Seven quantum particles joined as a network of 13 bonds: bounds from springs

Seven distinguishable particles of mass 1 move in the two-dimensional continuum at zero total momentum. They are bonded along 12, 13, 14, 15, 16, 17, 23, 24, 25, 26, 34, 35, 37, and H = Σpᵢ²/2mᵢ + Σ_bonds v(r), with ħ = 1. Bound the ground-state energy E for v = −1/r and v = r³.

Bounds are rounded outwards (lower ones down, upper ones up), and the constants in their formulas in the safe direction. Percentages come from the printed numbers.

If the kinetic energy is at least Σap², with each p conjugate to its bond, then E is at least the sum of the lowest levels e(a) of ap² + v. The naive split divides each particle's 1/2m equally among its bonds. Any springs kr²/2 on the bonds give a split that wastes nothing: if their ground state has ⟨r²⟩ = D on a bond, then a = kD²/2 and p = Σₗ⟨rₗ·r⟩pₗ/⟨r²⟩ (optimized Hall–Post). In the tables D, a and e are rounded down in turn, and sums count each bond of a row. For k = 1 the normal modes' z = ω² solve (z − 3)(z − 7)(z² − 8z + 11)(z² − 8z + 13) = 0, and are 1.76, 2.27, 3, 5.73, 6.24, 7, so Σω = ΣD ≈ 12.10.
bonds | naive a | D | a
12, 13 | 1/12 + 1/10 = 11/60 | 0.795212 | 0.316181
14, 15 | 1/12 + 1/6 = 1/4 | 0.909917 | 0.413974
16, 17 | 1/12 + 1/4 = 1/3 | 1.023964 | 0.524251
23 | 1/10 + 1/10 = 1/5 | 0.838106 | 0.351210
24, 25, 34, 35 | 1/10 + 1/6 = 4/15 | 0.932384 | 0.434669
26, 37 | 1/10 + 1/4 = 7/20 | 1.038725 | 0.539474

For v = −1/r, scaling gives e(a) = −1/a. The best springs obey k ∝ 1/D^(3/2), solved by iteration (0.06 s) and rounded.
bond | naive e | e at k = 1 | tuned k | D | a | e
12 (×2) | −5.455 | −3.163 | 1 | 0.8772 | 0.3847 | −2.600
14 (×2) | −4.000 | −2.416 | 0.79 | 1.0280 | 0.4174 | −2.396
16 (×2) | −3.000 | −1.908 | 0.51 | 1.3722 | 0.4801 | −2.083
23 | −5.000 | −2.848 | 0.94 | 0.9159 | 0.3942 | −2.537
24 (×4) | −3.750 | −2.301 | 0.76 | 1.0532 | 0.4215 | −2.373
26 (×2) | −2.858 | −1.854 | 0.5 | 1.3914 | 0.4839 | −2.067
Summing over bonds gives E ≥ −50.626 (naive), −30.734 (k = 1) and −30.321 (tuned k). Parabolas α + 2.19 kr²/2 that touch v lie above it, so envelope theory gives Σα + Σω ≤ −22.720 + 10.233 × √2.19, and E ≤ −7.576. A Gaussian with variances sD has ⟨H⟩ ≤ 2.5582/s − 15.607/√s, so E ≤ −23.803 at s = 0.107. Write it as exp(−ρ²/4s). Any function of this hyperradius ρ sees at most −0.85274∇² − 50.600/ρ in 12 dimensions, the operator that reproduces those terms, so E ≤ −24.814.
Thus −30.321 ≤ E ≤ −24.814. Relative to the best upper bound, the three splits fall short by 104%, 24% and 22%, and the envelope misses by 69%. Tuning the springs closes 7% of the gap left at k = 1.

For v = r³, scaling gives e(a) ≥ 2.18746 a^(3/5). The best springs obey k ∝ √D, solved by iteration (0.06 s) and rounded.
bond | naive e | e at k = 1 | tuned k | D | a | e
12 (×2) | 0.790 | 1.09622 | 0.89 | 0.822899 | 0.301337 | 1.06505
14 (×2) | 0.952 | 1.28861 | 0.95 | 0.934132 | 0.414486 | 1.28957
16 (×2) | 1.131 | 1.48478 | 0.99 | 1.034421 | 0.529663 | 1.49396
23 | 0.832 | 1.16756 | 0.91 | 0.867251 | 0.342216 | 1.14952
24 (×4) | 0.989 | 1.32689 | 0.96 | 0.956145 | 0.438822 | 1.33448
26 (×2) | 1.165 | 1.51050 | 1 | 1.047740 | 0.548879 | 1.52625
Summing over bonds gives E ≥ 12.864 (naive), 17.23534 (k = 1) and 17.23710 (tuned k). Parabolas α + 2.45 kr²/2 that touch v lie below it, so envelope theory gives Σα + Σω ≥ −3.094 + 11.844 × √2.45, and E ≥ 15.444. A Gaussian with variances sD has ⟨H⟩ ≤ 2.96102/s + 45.4771 s^(3/2), so E ≤ 17.309 at s = 0.285. Functions of its hyperradius see at most −0.987007∇² + 1.03109 ρ³ in 12 dimensions, so E ≤ 17.289.
Thus 17.23710 ≤ E ≤ 17.289. Relative to the best upper bound, the three splits fall short by 26%, 0.31% and 0.30%, and the envelope misses by 11%. Tuning the springs closes 3% of the gap left at k = 1.